Moment hierarchy for the mixed-field Ising model on a bond-depleted body-centred cubic lattice, J = (1, 0.5, 1, −0.5), g = 2.5, h = 1.5

Spins 1/2 with Pauli matrices X, Y, Z sit on an infinite body-centred cubic lattice with 1/6 of its bonds removed. Its 3D cell has six sites (A1, A2, B1 to B4), and A2(1,0,0) is A2 shifted by (1,0,0) cells. Each cell's 20 bonds form four symmetry classes:
class 1, J₁ = 1: A1–A2, A1–A2(1,0,0), A1–A2(0,1,0), A1–A2(1,1,0) (making sheets)
class 2, J₂ = 0.5: B1–B4(0,1,0), B1–B4(1,1,0), B2–B3, B2–B3(−1,0,0) (making chains)
class 3, J₃ = 1: B1–B2(0,0,1), B1–B2(1,0,1), B3–B4(0,0,−1), B3–B4(1,0,−1) (making chains)
class 4, J₄ = −0.5: A1–B1, A1–B1(−1,0,0), A1–B2, A1–B2(1,0,0), A2–B3, A2–B3(−1,0,0), A2–B4, A2–B4(−1,0,0) (making one-dimensional strands)
H = Σ J ZᵢZⱼ − h Σ Xᵢ − g Σ Zᵢ counts each bond once, with g = 2.5 and h = 1.5. Bound the ground-state energy per site, e.

Bounds and proved ranges are rounded outwards (lower ends down, upper ends up). Gaps and percentages come from the printed numbers.

Let z₁, z₂, z₃, z₄ be the means of ⟨ZZ⟩ over each class, x(A), x(B) those of ⟨X⟩ over each letter's sites and m(A), m(B) those of ⟨Z⟩ over each letter's sites. Then e = (2/3)z₁ + (1/3)z₂ + (2/3)z₃ − (2/3)z₄ − 0.5 x(A) − x(B) − (5/6)m(A) − (5/3)m(B). A site's X term anticommutes with its half of its bonds plus its Z term, of norm 5.5 at an A site and 4.5 at a B site. Their squares add, so e ≥ −(1/3)√(1.5² + 5.5²) − (2/3)√(1.5² + 4.5²) ≥ −5.0626.

Any state bounds e from above. These repeat a unit along the given cell vectors, perhaps with commuting or disjoint gates on top, so that interval arithmetic can evaluate them on the infinite lattice.
optimized unit | repeated by | e ≤
twelve unentangled spins | (1,0,0) (1,0,−2) (0,1,0) | −2.6920
twelve spins with 40 commuting gates exp(−iθSᶻSᶻ), one a bond, in local axes | (1,0,0) (1,0,−2) (0,1,0) | −2.6979
one 12-site cluster | (1,0,0) (1,0,−2) (0,1,0) | −2.6943
one 12-site cluster joined by three 4-site gates | (1,0,0) (1,0,−2) (0,1,0) | −2.6957

The matrix ⟨P†Q⟩ over any list of operators is positive semidefinite in every state. A ground state averaged over symmetries keeps its energy, so entries can be equated under translations and 8 point operations, and many vanish or coincide by spin symmetries and time reversal. Optimizing over the remaining entries, or moments, is a semidefinite program, whose dual certificate is verified in interval arithmetic. Lists are centred on A1 and B1, with 1 included, and reach is the sum of an operator's sites' distances from the centre, in bonds. For example, with A1, A2, B1, A2(1,0,0) as sites 0 to 3, the matrix's real part includes
P \ Q | Z₀ | Z₁ | Z₂ | Z₃ | iY₀
Z₀ | 1 | z₁ | z₄ | z₁ | x(A)
Z₁ | z₁ | 1 | ⟨Z₁Z₂⟩ | ⟨Z₁Z₃⟩ | 0
Z₂ | z₄ | ⟨Z₁Z₂⟩ | 1 | ⟨Z₂Z₃⟩ | 0
Z₃ | z₁ | ⟨Z₁Z₃⟩ | ⟨Z₂Z₃⟩ | 1 | 0
iY₀ | x(A) | 0 | 0 | 0 | 1

rung | operators added (how many at each centre) | moments | e ≥ | relative gap to −2.6979 | seconds
1 | X, Y, Z to reach 1 (27+21); H's own bond strings to reach 1 (8+6) | 133 | −2.7849 | 3.2% | <0.1
2 | H's own bond strings to reach 3 (56+40) | 593 | −2.7724 | 2.8% | 0.3
3 | other Pauli strings on bonds to reach 1 (64+48) | 1370 | −2.7120 | 0.52% | 1
4 | X, Y, Z to reach 2 (105+81) | 3028 | −2.7042 | 0.23% | 10

Starting from rung 3's −2.7120, each group of operators is either dropped or extended by one shell:
operators | e ≥ if dropped | next reach (how many) | moments | e ≥ if extended
X, Y, Z | −2.7192 | 2 (105+81) | 3028 | −2.7042
H's own bond strings | −2.7212 | not run | – | –
other Pauli strings on bonds | −2.7724 | not run | – | –
Dropping other Pauli strings on bonds costs most, 0.0604 or 428% of that rung's gap.

Rung 4 raises the −5.0626 found by hand to −2.7042, with a separate certificate that isn't printed. So −2.7042 ≤ e ≤ −2.6979, which is 0.0059 to 0.0122 below the unentangled state's −2.6920. Minimizing and maximizing a mean under rung 3 and e ≤ −2.6979 bounds it too.
symmetry-averaged mean | rung 4, uncertified | best trial state | proved range
z₁ | −0.823 | −0.843 | −0.926 to −0.623
z₂ | −0.586 | −0.600 | −0.736 to −0.376
z₃ | −0.592 | −0.605 | not run
z₄ | 0.736 | 0.747 | not run
x(A) | 0.368 | 0.348 | not run
x(B) | 0.540 | 0.530 | not run
m(A) | 0.071 | 0.062 | not run
m(B) | 0.175 | 0.168 | 0.100 to 0.276
ZZ on A1–B3 (2 steps) | −0.697 | not run | −0.805 to −0.510
ZZ on A1–B4 (2 steps) | −0.696 | not run | −0.807 to −0.496
ZZ on A1–A2(−1,0,0) (3 steps) | −0.822 | not run | not run
ZZ on A1–B1(1,0,0) (3 steps) | 0.729 | not run | not run
ZZ on A1–A1(2,0,0) (4 steps) | 0.858 | not run | not run

At other values of g, rung 3 and a state with commuting gates, its repeating unit and angles chosen afresh for each row, give these bounds, beside some of the rung's uncertified means:
g | e ≥ | e ≤ | relative gap | m(A) | m(B) | ZZ on A1–B3
1 | −2.6046 | −2.4283 | 7.3% | 0.01 | 0.04 | −0.87
1.5 | −2.6240 | −2.6160 | 0.31% | 0.02 | 0.06 | −0.84
2 | −2.6566 | −2.6468 | 0.37% | 0.04 | 0.10 | −0.79
3 | −2.8198 | −2.7920 | 1.0% | 0.24 | 0.38 | −0.32
3.5 | −3.0975 | −3.0859 | 0.38% | 0.69 | 0.73 | 0.47
4.5 | −3.9059 | −3.9052 | 0.018% | 0.86 | 0.87 | 0.75